Sums of squares for the gap of a 5-state chain with a matrix-product ground state

On an infinite chain with the states |0⟩, |1⟩, |2⟩, |3⟩, |4⟩, Ω has amplitudes ⋯A(s₁)A(s₂)⋯, where
A(0) = [[0,0,1], [0,0,1], [1,−1,0]]
A(1) = [[0,0,1], [0,0,−1], [1,1,0]]
A(2) = [[1,−1,0], [−1,−1,0], [0,0,1]]
A(3) = [[1,1,0], [1,1,0], [0,0,1]]
A(4) = [[1,1,0], [1,1,0], [0,0,−1]]
In H = Σhᵢ, each h = P₁ + 3P₂ acts on 2 adjacent sites. The P's project on the spans of these vectors:
P₁: |33⟩ − |44⟩; |34⟩ − |43⟩; |00⟩ + |01⟩ − |32⟩ − |33⟩; |01⟩ − |10⟩ + |22⟩ − |33⟩; |01⟩ + |11⟩ − |23⟩ − |33⟩; |23⟩ − |24⟩ − |33⟩ + |34⟩; |32⟩ − |33⟩ + |34⟩ − |42⟩; |00⟩ − |01⟩ − |10⟩ + |11⟩ + |22⟩ − |24⟩ − |34⟩ − |42⟩
P₂: |03⟩ + |04⟩; |31⟩ + |41⟩; |02⟩ + |03⟩ − |30⟩ − |31⟩; |02⟩ + |04⟩ − |12⟩ − |14⟩; |03⟩ − |12⟩ + |20⟩ − |31⟩; |03⟩ + |13⟩ − |21⟩ − |31⟩; |20⟩ − |21⟩ + |31⟩ + |40⟩; |03⟩ − |04⟩ − |12⟩ − |14⟩ + |31⟩ − |40⟩
Bound the bulk gap Δ.

All bounds are rounded outwards (lower ones down, upper ones up). The percentage width comes from the printed bounds.

The entries of A(s₁)A(s₂) give the 2-site states that occur in Ω:
(1,1): |00⟩ + |01⟩ + |10⟩ + |11⟩ + 2|22⟩ + 2|33⟩ + 2|34⟩ + 2|43⟩ + 2|44⟩
(1,2): −|00⟩ + |01⟩ − |10⟩ + |11⟩ − 2|32⟩ + 2|33⟩ + 2|34⟩ − 2|42⟩ + 2|43⟩ + 2|44⟩
(1,3): |02⟩ + |03⟩ − |04⟩ + |12⟩ + |13⟩ − |14⟩ + 2|21⟩ + 2|30⟩ + 2|40⟩
(2,1): |00⟩ + |01⟩ − |10⟩ − |11⟩ − 2|23⟩ − 2|24⟩ + 2|33⟩ + 2|34⟩ + 2|43⟩ + 2|44⟩
(2,2): −|00⟩ + |01⟩ + |10⟩ − |11⟩ + 2|22⟩ − 2|23⟩ − 2|24⟩ − 2|32⟩ + 2|33⟩ + 2|34⟩ − 2|42⟩ + 2|43⟩ + 2|44⟩
(2,3): |02⟩ + |03⟩ − |04⟩ − |12⟩ − |13⟩ + |14⟩ − 2|20⟩ + 2|30⟩ + 2|40⟩
(3,1): 2|02⟩ + 2|13⟩ + 2|14⟩ + |20⟩ + |21⟩ + |30⟩ + |31⟩ − |40⟩ − |41⟩
(3,2): −2|12⟩ + 2|13⟩ + 2|14⟩ − |20⟩ + |21⟩ − |30⟩ + |31⟩ + |40⟩ − |41⟩
(3,3): 2|01⟩ + 2|10⟩ + |22⟩ + |23⟩ − |24⟩ + |32⟩ + |33⟩ − |34⟩ − |42⟩ − |43⟩ + |44⟩
They span 9 of 25 dimensions. Products of length 2 span all 3×3 matrices and 3 sites have exactly 9 zero-energy states. So on any longer stretch those differ only by their end indices, and Ω is the infinite chain's only one.

The transfer map E(X) = ΣA(s)XA(s)ᵀ is [[3,1,1,3,2], [1,1,3,3,0], [1,3,1,3,0], [3,3,3,3,2], [2,0,0,2,3]] on X₁₁,X₁₂,X₂₁,X₂₂,X₃₃ and [[1,−1,2,0], [−1,−1,0,−2], [2,0,1,−1], [0,−2,−1,−1]] on X₁₃,X₂₃,X₃₁,X₃₂. From (x + 2)(x − 10)(x² − 2)(x² − 10)(x³ − 3x² − 4x + 4) = 0 its top eigenvalue is λ = 10, with left eigenvector L = [[6,5,0], [5,8,0], [0,0,4]] and right R = [[6,5,0], [5,8,0], [0,0,4]]. The next in modulus is 3.78, so the correlation length is 1.03.

One site has density matrix [[56,−8,0,0,0], [−8,56,0,0,0], [0,0,126,−159,−175], [0,0,−159,296,280], [0,0,−175,280,296]]/830. A single mode Σₓe^(ikx)(Oₓ − ⟨O⟩)Ω is orthogonal to Ω, so Δ is at most its energy f/S, where f and S are the Fourier sums over all x of ⟨O₀†HOₓ⟩ and of the connected Cₓ = ⟨O₀†Oₓ⟩. Cₓ and S come from unrounded values. The 9 best distinct bounds from the |s⟩⟨t|, with k the best multiple of π/2 or π/3 for each O:
O | ⟨O⟩ | C₀, C₁, C₂ | f | k | S | Δ ≤
|0⟩⟨0| | 28/415 | 0.0629, 0.00123, 0.000267 | 0.127 − 0.0598 cos k | 0 | 0.0662 | 1.02
|2⟩⟨2| | 63/415 | 0.129, 0.0141, −0.00203 | 0.176 + 0.0272 cos k | π/3 | 0.144 | 1.32
|2⟩⟨3| | −159/830 | 0.320, 0.00499, 0.00754 | 0.3339 + 0.01829 cos k | π | 0.3233 | 0.977
|2⟩⟨4| | −35/166 | 0.312, −0.00277, 0.00480 | 0.3339 + 0.03311 cos k | π | 0.3274 | 0.919
|3⟩⟨2| | −159/830 | 0.115, 0.00499, 0.00754 | 0.222 + 0.00480 cos k | 0 | 0.146 | 1.56
|3⟩⟨3| | 148/415 | 0.229, 0.0126, 0.00265 | 0.441 − 0.0202 cos k | 0 | 0.263 | 1.60
|3⟩⟨4| | 28/83 | 0.243, 0.0260, 0.00677 | 0.441 + 0.0269 cos k | 0 | 0.316 | 1.49
|4⟩⟨3| | 28/83 | 0.243, 0.0260, 0.00677 | 0.458 + 0.0398 cos k | 0 | 0.316 | 1.58
|4⟩⟨4| | 148/415 | 0.229, 0.0126, 0.00265 | 0.458 − 0.000655 cos k | 0 | 0.263 | 1.74
Optimizing a plane wave of one tensor B that replaces the A's on 1, 2, 3 sites (36, 180, 900 parameters, 4 s) gives Δ ≤ 0.382, 0.330, 0.325 at k = 0.

Lower bounds. Let εₘ be the least nonzero level of m consecutive terms with open ends. Terms more than 1 apart commute, so their products are ≥ 0, and ‖h‖ ≤ 3. Squaring the block and adding its translates, as Knabe did, then gives Δ ≥ (mεₘ − 3)/(m − 1), which no length below makes positive. More flexibly, a semidefinite program makes Σᵢⱼhᵢhⱼ/(m − |i − j|) − γΣhᵢ/m + Y⊗1 − 1⊗Y ≥ 0 on the block, where Y acts on the excited states of m − 1 terms, within each class of strings that they connect. Over all translates Y cancels and only distant products are missing, so H² ≥ γH and Δ ≥ γ.
m | largest matrix | εₘ ≥ | unknowns in Y | γ | seconds
2 | 63 | 0.1545 | 72 | fails (≈ −1.1) | 0.06
3 | 313 | 0.2382 | 3422 | 0.188 | 11

What mattered at m = 3. Each version of that inequality is limited by a worst block state (uncertified), whose products at distance 0, 1, … add up to about the best γ, in units of its energy. With Y = 0 it has 23, 54, 23% of its energy on successive terms, whereas Y forces equal shares.
version | % of its energy in the leading parts of h | products by distance | γ
Y = 0 | P₂: 66, P₁: 34 | 2.318, −3.120, 0.237 | none
no products beyond distance 1 | P₂: 63, P₁: 37 | 2.269, −2.766 | none
full | P₂: 58, P₁: 42 | 2.161, −2.150, 0.177 | 0.188
The best trial state puts 70, 30% of its energy in P₁, P₂.

So 0.188 ≤ Δ ≤ 0.325, a width of 42% of the upper bound. A ring of 6 sites has gap 0.295 (uncertified).